Lowest level of an octomino with free and hard walls

A B ·
C D E
F G H

In the union of these 8 unit squares, a particle has the energy ∫|∇ψ|² + ∮αψ², so that ∂ψ/∂n + αψ = 0 on the boundary. Here α = ∞ (hard, ψ = 0) along the right of EH; and α = 0 (free, or Neumann) on every other wall. Bound the lowest eigenvalue λ, in the continuum. Then bound the probabilities of some well-occupied squares.

Bounds, including those on probabilities, are rounded outwards (lower ones down, upper ones up). Gaps and the probabilities' ranges come from the printed bounds.

Along a straight run of squares, the energy per unit probability is at least the lowest level of an interval with the same length and end coefficients.

direction | runs | length | α at the ends | level ≥
along x | AB | 2 | 0, 0 | 0
along x | CDE, FGH | 3 | 0, ∞ | 0.2741
along y | ACF, BDG | 3 | 0, 0 | 0
along y | EH | 2 | 0, 0 | 0

No square's two runs are cheaper than A's, so slicing gives only λ ≥ 0.

From above, try a piecewise bilinear ψ with these corner values:

19 18 17  ·
19 17 12  0
18 16  9  0
17 15  9  0

Summed over A to H, ∫|∇ψ|² = (16 + 124 + 30 + 244 + 684 + 30 + 256 + 486)/6 = 935/3 and ∫ψ² = (11998 + 9274 + 11040 + 6682 + 1332 + 9816 + 5530 + 972)/36 = 14161/9. So λ ≤ 165/833 ≤ 0.1981.

Hersch's method gives each shared edge its own number p, and adds p∫ψ² over that edge to the energy on one side and −p∫ψ² on the other, which changes nothing in total. Each square then separates into intervals with these Robin coefficients at their ends (α at walls), and λ is at least the lowest square's level. The table gives each interval's two coefficients and its ground state, with rounded constants and coordinates measured within the square, and adds up the exact levels, each rounded down.

square | x ends: ground state | y ends: ground state | level ≥
A | (0, 0.109): cos(0.324x) | (0.078, 0): cos(0.276(1−y)) | 0.1051 + 0.0760 = 0.1811
B | (−0.109, 0): cosh(0.336(1−x)) | (0.328, 0): cos(0.543(1−y)) | −0.1131 + 0.2950 = 0.1819
C | (0, 0.195): cos(0.428x) | (0.083, −0.078): sinh(0.0384y + 0.50) | 0.1829 − 0.0015 = 0.1814
D | (−0.195, 0.986): cos(0.686x + 0.28) | (0.091, −0.328): cosh(0.538y + 0.17) | 0.4705 − 0.2893 = 0.1812
E | (−0.986, ∞): sin(0.205(1−x)) | (0.147, 0): cos(0.374(1−y)) | 0.0418 + 0.1400 = 0.1818
F | (0, 0.294): cos(0.517x) | (0, −0.083): cosh(0.292y) | 0.2673 − 0.0854 = 0.1819
G | (−0.294, 0.885): sin(0.525(1−x) + 0.54) | (0, −0.091): cosh(0.306y) | 0.2755 − 0.0939 = 0.1816
H | (−0.885, ∞): sin(0.581(1−x)) | (0, −0.147): cosh(0.393y) | 0.3371 − 0.1545 = 0.1826

Hence λ ≥ 0.1811, set by A. Subdividing tightens this. Each row below uses the optimal p on its grid for the lower bound, and Rayleigh–Ritz with piecewise biquadratic functions for the upper one. Graded parts grow as 1:3:5:… from both ends.

parts per side | numbers p | functions | lower | upper | gap/upper | time
1 | 10 | 40 | 0.1816 | 0.1885 | 3.7% | 5 ms
2 equal | 52 | 144 | 0.1849 | 0.1878 | 1.5% | 9 ms
4 graded | 232 | 544 | 0.18653 | 0.18735 | 0.44% | 20 ms
8 graded | 976 | 2112 | 0.18705 | 0.18728 | 0.12% | 60 ms
16 graded | 4000 | 8320 | 0.187204 | 0.187260 | 0.030% | 0.3 s

Add a potential ±v where the ground state has probability P. As a trial state it gives λ(±v) ≤ λ ± vP, so with λ ≤ 0.187260, Hersch's lower bounds on λ(+v) and λ(−v) confine P.

place | v | λ(+v) ≥ | λ(−v) ≥ | proved range of P | best trial state
A | 0.05 | 0.197857 | 0.176125 | 21.1% to 22.3% | 21.7%
C | 0.05 | 0.196502 | 0.177695 | 18.4% to 19.2% | 18.8%
B | 0.05 | 0.195940 | 0.178098 | 17.3% to 18.4% | 17.8%
F | 0.05 | 0.195286 | 0.178717 | 16.0% to 17.1% | 16.6%